Is the CCSD density matrix that of any state? Borole (C₄H₅B) with C1–H1 at 1.8 Å, (8e, 9o)

The model geometry is planar C2v, with these bond lengths in Å: C1–C2, C3–C4 1.34; C1–C4 1.49; B–C2, B–C3 1.58; C1–H1, C4–H5 1.08; C2–H2, C3–H4 1.08; B–H3 1.17. Angles: C3–B–C2 103°, H2–C2–B 130°, H1–C1–C2 127°. From there C1–H1 is set to 1.8 Å, the pieces moving rigidly. H is the Coulomb Hamiltonian of 8 electrons in the 9 natural orbitals of a ¹A′ CASSCF/6-31G solution, with 13 inner orbitals (13 a′) kept full. This finite model is defined by its integrals in double precision, and its lower bounds say nothing about the continuum.

Orbitals (Cs labels; main atomic weights; outer means beyond the valence shells):
1 (a′): σ(C3–H4); H4 1s 43%, C3 2p 40%
2 (a″): π(C–C); C4 2p 31%, C1 2p 25%, C3 2p 22%
3 (a′): σ(C1–H1); H1 1s 50%, C1 2p 38%
4 (a″): π(C1–C2, C3–C4); C2 2p 34%, C3 2p 28%, C1 2p 22%
5 (a″): mixed π; C2 2p 28%, C1 2p 26%, C3 2p 21%
6 (a′): σ*(C1–H1); H1 1s 50%, C1 2p 34%
7 (a″): π*(C–C); C4 2p 35%, C1 2p 27%, C3 2p 22%
8 (a′): σ*(C3–H4); H4 1s 54%, C3 2p 25%
9 (a″): outer C3 p

The determinant Φ with occupations |222200000⟩ lies at −178.8119 hartree. E is H's lowest singlet eigenvalue, in millihartree (mEh) from there, and −E will be called the correlation energy. Which positivity conditions do the CCSD moments break, and does that take the CCSD energy below E?

Energy bounds are rounded outwards (lower ones down, upper ones up), and the Hartree–Fock, MP2, CCSD and CCSD(T) energies towards E. The bounds' gaps, and the percentages that follow, come from the printed numbers.

⟨H⟩ is linear in the one- and two-electron density matrices (the moments), so its minimum under conditions that every state obeys is a lower bound, here certified in interval arithmetic. The minimizing moments are called the optimum. With annihilators a, occupations n = a†a and their total N, ⟨B†B⟩ ≥ 0 for any linear combination B of monomials aa (D), a†a† (Q) or a†a (G). For aaa (T1) or a†aa (T2), the three-electron terms cancel in ⟨B†B + BB†⟩ ≥ 0. The moments are spin-invariant, and obey the sum rules ⟨X(N − 8)⟩ = ⟨XS_z⟩ = 0 for X = 1 or a†a.

Full CI (2,676 ¹A′ functions) gives a state Ψ with the leading weights |222200000⟩ 0.820, |220202000⟩ 0.057, |212110100⟩ 0.038, |222020000⟩ 0.033, |202220000⟩ 0.0090, |222000200⟩ 0.0065. Ψ proves E ≤ −136.746 and is numerically exact, so a lower bound's gap to that is its own slack. MP2, CCSD (iterated from the CISD amplitudes) and CCSD(T) are floating-point values for the same H, on the restricted Hartree–Fock solution that Φ relaxes to. Its HOMO–LUMO gap is 0.42 hartree. In mEh from Φ, it lies at −0.672, MP2 at −80.338, CCSD at −136.147 and CCSD(T) at −136.713.

The CCSD moments are symmetrized matrix elements between its left (Λ) and right states. They obey the sum rules and give its energy, but since the two states differ, squares need not be positive. Like the optima, they are uncertified. In this selection, n with no arrow counts both spins, and S is an orbital's spin.
rounded mean of | Ψ | CCSD | DQG+T1+T2 | DQG
n₁ | 1.980 | 1.981 | 1.980 | 1.978
n₂ | 1.916 | 1.917 | 1.916 | 1.917
n₃ | 1.861 | 1.860 | 1.861 | 1.856
n₄ | 1.859 | 1.859 | 1.858 | 1.831
n₅ | 0.145 | 0.145 | 0.146 | 0.167
n₆ | 0.139 | 0.140 | 0.139 | 0.146
n₇ | 0.077 | 0.076 | 0.077 | 0.080
n₈ | 0.019 | 0.019 | 0.019 | 0.022
n₉ | 0.004 | 0.003 | 0.004 | 0.005
a†₆↑a†₆↓a₃↓a₃↑ | −0.245 | −0.245 | −0.245 | −0.252
a†₅↑a†₅↓a₄↓a₄↑ | −0.181 | −0.182 | −0.181 | −0.196
a†₅↑a†₅↓a₂↓a₂↑ | −0.097 | −0.096 | −0.098 | −0.094
S₂·S₄ | −0.030 | −0.031 | −0.030 | −0.031
S₅·S₇ | −0.030 | −0.031 | −0.030 | −0.030

An eigenvalue is the least value of a condition's mean square over B with coefficients of norm 1. For the CCSD moments:
condition | eigenvalue | its operator B
D | −0.00062 | 0.56 a₆↓a₅↑ − 0.56 a₆↑a₅↓ + 0.43 a₇↓a₆↑ − 0.43 a₇↑a₆↓ + …
Q | −0.00062 | 0.55 a†₃↑a†₄↓ − 0.55 a†₃↓a†₄↑ + 0.44 a†₂↑a†₃↓ − 0.44 a†₂↓a†₃↑ + …
G | −0.00094 | 0.46 a†₃↑a₆↑ − 0.46 a†₃↓a₆↓ + 0.34 a†₄↑a₇↑ − 0.34 a†₄↓a₇↓ + 0.33 a†₂↑a₅↑ + …
T1 | −0.00020 | 0.78 a₉↑a₂↓a₂↑ + 0.44 a₉↑a₄↑a₂↓ − 0.22 a₉↑a₄↓a₂↑ − 0.22 a₉↓a₄↑a₂↑ − 0.17 a₇↑a₂↓a₂↑ + …
T2 | −0.0019 | 0.37 n₇↑a₄↑ + 0.35 n₅↓a₄↑ + 0.33 n₇↓a₄↑ + 0.31 n₅↑a₄↑ + 0.25 a†₇↓a₅↓a₂↑ + …

CCSD violates D, for example on orbitals 3 [σ(C1–H1)] and 6 [σ*(C1–H1)]. Take B₁ = a₃↓a₃↑ and B₂ = a₆↓a₆↑.
rounded mean of | Ψ | CCSD
B₁†B₁ = n₃↑n₃↓ | 0.92624 | 0.92499
B₂†B₂ = n₆↑n₆↓ | 0.06486 | 0.06488
B₁†B₂ = a†₃↑a†₃↓a₆↓a₆↑ | −0.24493 | −0.24544
In the last column the cross term's size exceeds the Cauchy–Schwarz limit √(0.92499×0.06488) = 0.24498. For B = 3B₁ + 11B₂, ⟨B†B⟩ = 9×0.92499 + 121×0.06488 − 66×0.24544 = −0.02365, against 0.01884 in Ψ.

CCSD violates G, for example on orbitals 3 [σ(C1–H1)], 4 [π(C1–C2, C3–C4)], 5 [mixed π], 6 [σ*(C1–H1)] and 7 [π*(C–C)]. Take B₁ = a†₇↑a₃↓, B₂ = a†₅↑a₃↓ and B₃ = a†₄↑a₆↓.
rounded mean of | Ψ | CCSD
B₁†B₁ = n₃↓(1−n₇↑) = n₃↓ − n₃↓n₇↑ | 0.89584 | 0.89313
B₂†B₂ = n₃↓(1−n₅↑) = n₃↓ − n₃↓n₅↑ | 0.86429 | 0.85867
B₃†B₃ = (1−n₄↑)n₆↓ = n₆↓ − n₄↑n₆↓ | 0.00584 | 0.00119
B₁†B₂ = −n₃↓a†₅↑a₇↑ | 0.00093 | 0.00055
B₁†B₃ = a†₃↓a₇↑a†₄↑a₆↓ = −a†₃↓a†₄↑a₇↑a₆↓ | −0.02289 | −0.02196
B₂†B₃ = a†₃↓a₅↑a†₄↑a₆↓ = a†₃↓a†₄↑a₆↓a₅↑ | −0.02325 | −0.02453
For B = B₁ + B₂ + 35B₃, the last column gives ⟨B†B⟩ = 0.89313 + 0.85867 + 1225×0.00119 + 2×0.00055 − 70×0.02196 − 70×0.02453 = −0.04365, against 5.68619 in Ψ.

CCSD violates T1, for example on orbitals 2 [π(C–C)], 4 [π(C1–C2, C3–C4)], 5 [mixed π], 7 [π*(C–C)] and 9 [outer C3 p]. Take B₁ = a₉↑a₇↑a₅↑, B₂ = a₅↑a₄↑a₂↑, B₃ = a₇↑a₄↑a₂↑ and B₄ = a₉↑a₄↑a₂↑ (braces are anticommutators).
rounded mean of | Ψ | CCSD
{B₁†, B₁} = n₅↑n₇↑n₉↑ + (1−n₅↑)(1−n₇↑)(1−n₉↑) = 1 − n₅↑ − n₇↑ − n₉↑ + n₅↑n₇↑ + n₅↑n₉↑ + n₇↑n₉↑ | 0.890529 | 0.888612
{B₂†, B₂} = n₂↑n₄↑n₅↑ + (1−n₂↑)(1−n₄↑)(1−n₅↑) | 0.001861 | 0.002246
{B₃†, B₃} = n₂↑n₄↑n₇↑ + (1−n₂↑)(1−n₄↑)(1−n₇↑) | 0.001108 | 0.001133
{B₄†, B₄} = n₂↑n₄↑n₉↑ + (1−n₂↑)(1−n₄↑)(1−n₉↑) | 0.003036 | 0.000698
{B₁†, B₂} = [n₅↑ + (1−n₅↑)]a†₇↑a†₉↑a₄↑a₂↑ = a†₇↑a†₉↑a₄↑a₂↑ | 0.001596 | 0.001515
{B₁†, B₃} = −[n₇↑ + (1−n₇↑)]a†₅↑a†₉↑a₄↑a₂↑ = −a†₅↑a†₉↑a₄↑a₂↑ | −0.002823 | −0.002753
{B₁†, B₄} = [n₉↑ + (1−n₉↑)]a†₅↑a†₇↑a₄↑a₂↑ = a†₅↑a†₇↑a₄↑a₂↑ | −0.024566 | −0.024405
{B₂†, B₃} = [n₂↑n₄↑ − (1−n₂↑)(1−n₄↑)]a†₅↑a₇↑ = −(1 − n₂↑ − n₄↑)a†₅↑a₇↑ | 0.000832 | 0.001071
{B₂†, B₄} = [n₂↑n₄↑ − (1−n₂↑)(1−n₄↑)]a†₅↑a₉↑ = −(1 − n₂↑ − n₄↑)a†₅↑a₉↑ | −0.000131 | −0.000090
{B₃†, B₄} = [n₂↑n₄↑ − (1−n₂↑)(1−n₄↑)]a†₇↑a₉↑ = −(1 − n₂↑ − n₄↑)a†₇↑a₉↑ | 0.000228 | 0.000232
For B = B₁ + 5B₂ − 10B₃ + 34B₄, the last column gives ⟨B†B + BB†⟩ = 0.888612 + 25×0.002246 + 100×0.001133 + 1156×0.000698 + 10×0.001515 + 20×0.002753 − 68×0.024405 − 100×0.001071 − 340×0.000090 − 680×0.000232 = −0.019840, against 2.676622 in Ψ.

The lower bounds L are:
conditions | L | gap over −E | seconds
DQ | −1399.958 | 924% | 0.6
DQG | −145.578 | 6.5% | 0.7
DQG+T1 | −140.023 | 2.4% | 2.0
DQG+T1+T2 | −137.063 | 0.23% | 16
Each comes with an identity ⟨H⟩ − L = a sum of squares, which holds for any moments that obey the sum rules. Split by condition, the certificates found give, in mEh:
certificate | moments | D | Q | G | T1 | T2 | rounding | ⟨H⟩ − L
DQ | Ψ | 1129.326 | 133.885 | – | – | – | 0.001 | 1263.212
DQ | CCSD | 1130.861 | 132.950 | – | – | – | 0.000 | 1263.811
DQG | Ψ | 1.559 | 0.688 | 6.585 | – | – | 0.000 | 8.832
DQG | CCSD | 1.467 | 0.678 | 7.286 | – | – | 0.000 | 9.431
DQG+T1 | Ψ | 0.461 | 0.011 | 1.542 | 1.262 | – | 0.001 | 3.277
DQG+T1 | CCSD | 0.323 | −0.049 | 2.313 | 1.289 | – | 0.000 | 3.876
DQG+T1+T2 | Ψ | 0.005 | 0.009 | 0.153 | 0.005 | 0.144 | 0.001 | 0.317
DQG+T1+T2 | CCSD | −0.006 | −0.049 | 0.436 | 0.006 | 0.529 | 0.000 | 0.916

CCSD is at least 0.599 mEh above E (about 0.44% of −E), although no state has its moments. CCSD(T) is at least 0.033 mEh above E (about 0.024% of −E). MP2 is at least 56.408 mEh above E (about 41% of −E).